Adding strictly correlated electrons to 6 sites of a square lattice

A finite lattice model has any number of electrons, at most one per site. The sites are A (2,0), B (1,1), C (2,1), D (0,2), E (1,2), F (2,2):

      A
    B C
  D E F

The Coulomb pair energy 36/r is rounded to w = 36, 25, 18, 16, 13 at squared distances r² = 1, 2, 4, 5, 8. For 0 ≤ x ≤ 1 the mean occupations are ρ = A x, B 0.9, C 0.7, D x, E 0.7, F 0.5. A plan is a mixture of configurations (lists of occupied sites) with these means, and V(x) is the least mean repulsion of any plan.

The pair energies are
   B  C  D  E  F
A 25 36 13 16 18
B    36 25 36 25
C       16 25 36
D          36 18
E             36

Lower bounds. For a potential u on the sites, let c be the least of repulsion minus summed u over the 64 configurations. Averaging over a plan gives V(x) ≥ c + Σ u_i ρ_i(x), a line of slope u_A + u_D. Each u below is optimal at the stated x, and a configuration that attains c is in brackets.
1. At x = 0, u = (43, 72, 72, 43, 72, 72) has c = 68 − 187 = −119 (ABF) and Σuρ = 201.6 + 86x, so V ≥ 82.6 + 86x.
2. At x = 1, u = (92, 122, 124, 92, 124, 108) has c = 264 − 554 = −290 (ABCDE) and Σuρ = 337.4 + 184x, so V ≥ 47.4 + 184x.
3. Lines 1 and 2 cross at x ≈ 0.36, where u = (70, 91, 102, 66, 98, 91) has c = 124 − 318 = −194 (ABDF) and Σuρ = 267.4 + 136x, so V ≥ 73.4 + 136x.
4. Lines 1 and 3 cross at x ≈ 0.18, where u = (56, 85, 85, 56, 85, 85) has c = 124 − 282 = −158 (ABDF) and Σuρ = 238 + 112x, so V ≥ 80 + 112x.
5. Lines 2 and 3 cross at x ≈ 0.54, where u = (77, 109, 109, 77, 109, 91) has c = 174 − 404 = −230 (ABCE) and Σuρ = 296.2 + 154x, so V ≥ 66.2 + 154x.
6. Lines 3 and 4 cross at x ≈ 0.28, where u = (59, 91, 91, 59, 91, 91) has c = 124 − 300 = −176 (ABDF) and Σuρ = 254.8 + 118x, so V ≥ 78.8 + 118x.
7. Lines 2 and 5 cross at x ≈ 0.63, where u = (90, 122, 122, 90, 122, 104) has c = 264 − 546 = −282 (ABCDE) and Σuρ = 332.6 + 180x, so V ≥ 50.6 + 180x.

Upper bounds. At both ends, and wherever the highest line changes, a plan attains it:
x = 0: 0.4 BCE + 0.2 BCF + 0.2 BEF + 0.1 BF + 0.1 CE costs 0.4·97 + 0.2·97 + 0.2·97 + 0.1·25 + 0.1·25 = 82.6.
Lines 1 and 4, x = 2.6/26 = 0.1: 0.5 BCE + 0.1 ABF + 0.1 BCF + 0.1 BDF + 0.1 BEF + 0.1 CEF costs 0.5·97 + 0.1·68 + 0.1·97 + 0.1·68 + 0.1·97 + 0.1·97 = 91.2.
Lines 4 and 6, x = 1.2/6 = 0.2: 0.5 BCE + 0.2 ABDF + 0.1 BCF + 0.1 BEF + 0.1 CEF costs 0.5·97 + 0.2·124 + 0.1·97 + 0.1·97 + 0.1·97 = 102.4.
Lines 6 and 3, x = 5.4/18 = 0.3: 0.5 BCE + 0.2 ABDF + 0.1 ABEF + 0.1 BCDF + 0.1 CEF costs 0.5·97 + 0.2·124 + 0.1·156 + 0.1·156 + 0.1·97 = 114.2.
Lines 3 and 5, x = 7.2/18 = 0.4: 0.4 BCE + 0.2 ABEF + 0.2 BCDF + 0.1 ABDF + 0.1 ACDE costs 0.4·97 + 0.2·156 + 0.2·156 + 0.1·124 + 0.1·142 = 127.8.
Lines 5 and 7, x = 15.6/26 = 0.6: 0.2 ABCE + 0.2 ABEF + 0.2 BCDE + 0.2 BCDF + 0.1 ABDF + 0.1 ACDE costs 0.2·174 + 0.2·156 + 0.2·174 + 0.2·156 + 0.1·124 + 0.1·142 = 158.6.
Lines 7 and 2, x = 3.2/4 = 0.8: 0.4 ABCDE + 0.2 ABEF + 0.2 BCDF + 0.1 ABDF + 0.1 ACDE costs 0.4·264 + 0.2·156 + 0.2·156 + 0.1·124 + 0.1·142 = 194.6.
x = 1: 0.5 ABCDE + 0.2 ABDF + 0.1 ABCDF + 0.1 ABDEF + 0.1 ACDEF costs 0.5·264 + 0.2·124 + 0.1·248 + 0.1·248 + 0.1·250 = 231.4.
Mixing neighbouring plans attains it in between, so V is exact throughout. Its greatest sag below its end-to-end chord is 14.32, and relative to that the largest gap was 61% with 2 lines, 18% with 3 or 4 and 4.8% with 5 or 6.

At a kink two potentials are optimal, so their difference stops a combination of counts n from fluctuating:
x | slope | in every optimal plan
0.1 | 86 → 112 | n(ABCDEF) = 3
0.2 | 112 → 118 | 2n(BCEF) + n(AD) = 6
0.3 | 118 → 136 | 11n(AC) + 7n(DE) = 18
0.4 | 136 → 154 | 18n(B) + 11n(DE) + 7n(AC) = 36, and also n(ABC) = 2
0.6 | 154 → 180 | n(ABCDEF) = 4
0.8 | 180 → 184 | 2n(F) + n(ACDE) = 4
For any bias b between 86 and 112, V(x) − bx is least at x = 0.1. Of the slope's overall rise of 98, the kinks where the total number is sharp carry 26 at x = 0.1 (three electrons) and 26 at x = 0.6 (four electrons).